Ground-state energy of a 1:1 mixture of parallel dipoles with Z = 1 and 2 in 2 dimensions

Classical parallel dipoles of the species P and Q, with moments Z = 1 and 2, fill a plane in the proportions 1:1. The pair energy is Z_i Z_j/r³. The dipoles are normal to the plane, and there is one per unit area on average. Bound E₀, the infimum of the energy per formula unit PQ over all periodic arrangements, with any cell.

Bounds are rounded outwards (lower ones down, upper ones up). Gaps and other differences come from the printed bounds.

Write 1/r³ = (2/√π) ∫ √τ exp(−τr²) dτ. Each Gaussian is nonnegative and so is its transform, so it contributes at least the larger of 0 and ½[(9/2)π/τ − 5], from the mean density and ΣZ² = 5. They cross at τ = (9/10)π. Integrating gives Onsager's smearing bound, E₀ ≥ (4π/3) × 5 × (9/10)^(3/2) ≥ 17.88.

A crystal with the energy ε per particle at density 1 has ερ^(3/2) at density ρ. Coexisting crystals at equal pressure then have the mean energy ⟨ε^(2/5)⟩^(5/2), so the table gives ε^(2/5). It has the pure crystals and the best compounds tried (overall or for this composition), whose free parameters are tuned within a range.
formula | structure type | if unmixed | change | value, at most
P | triangular | – | – | 1.816362
Q | triangular | – | – | 3.162470
PQ | alternating rows (b/a = 1.49) | 2.489416 | 0.00078 | 2.490192
PQ | checkerboard | 2.489416 | 0.0055 | 2.494930
PQ | honeycomb | 2.489416 | 0.075 | 2.563980
PQ₂ | double rows (b/a = 4.65) | 2.713767 | 0.00025 | 2.714020
PQ₂ | centred honeycomb | 2.713767 | 0.00092 | 2.714685
P₂Q | centred honeycomb | 2.265065 | −0.0030 | 2.262053
The lowest combination with the right composition is (1/2) Q + (1/2) P₂Q, with E ≤ 19.5114. Here P₂Q is p6mm with a = 1.775, Q at (0, 0), P at (1/3, 2/3).

More generally, replace each pair energy by a smooth h_ij(r) that is no larger. If the matrix of Fourier transforms ĥ_ij(k) is positive semidefinite, the sum of h over all pairs and self-pairs is a sum of squares over k, so keeping k = 0 alone gives E₀ ≥ [Σ n_i n_j ĥ_ij(0)/2 − Σ n_i h_ii(0)]/2, where n = 1, 1. A semidefinite program takes h_ij as a Gaussian-smoothed pair energy plus a polynomial in r² times a Gaussian, and interval arithmetic verifies it. Its dual is the relaxed optimum, a set of neighbour shells (uncertified, and counted only above 0.02 neighbours) that no crystal need have. The table has the nearest shell of each kind of pair. Gaps are relative to the size of the upper bound.
method | P around P | Q around P | Q around Q | lower bound | gap | seconds (per Gaussian width)
Gaussians | – | – | – | 17.88 | 8.4% | –
degree 3 | 0.54 at 0.94 | 5.25 at 1.08 | 1.8 at 1.24 | 19.361 | 0.77% | 0.2
degree 7 | 0.99 at 0.95 | 4.43 at 1.07 | 2.24 at 1.21 | 19.4290 | 0.42% | 0.2
degree 15 | 0.97 at 0.95 | 4.44 at 1.07 | 2.16 at 1.20 | 19.4335 | 0.40% | 0.6
degree 25 | 0.97 at 0.95 | 4.44 at 1.07 | 2.16 at 1.20 | 19.4335 | 0.40% | 1.1
So 19.4335 ≤ E₀ ≤ 19.5114. For comparison, Q has 6 Q around Q at 1.21; P₂Q has 3 P around P at 1.02, 3 Q around P at 1.02 and 6 Q around Q at 1.77.

Do the species mix? For one species with Z = 1 at density 1, the same method proves an energy ε of at least 4.4463725 per particle. By scaling, a fully separated state, whatever its crystals, has E ≥ 2[Σ n (Z²ε)^(2/5)/2]^(5/2) ≥ 19.5557, and the pure crystals above give E ≤ 19.5558. The combination above is lower, so mixing saves between 0.0443 and 0.1223 per formula unit.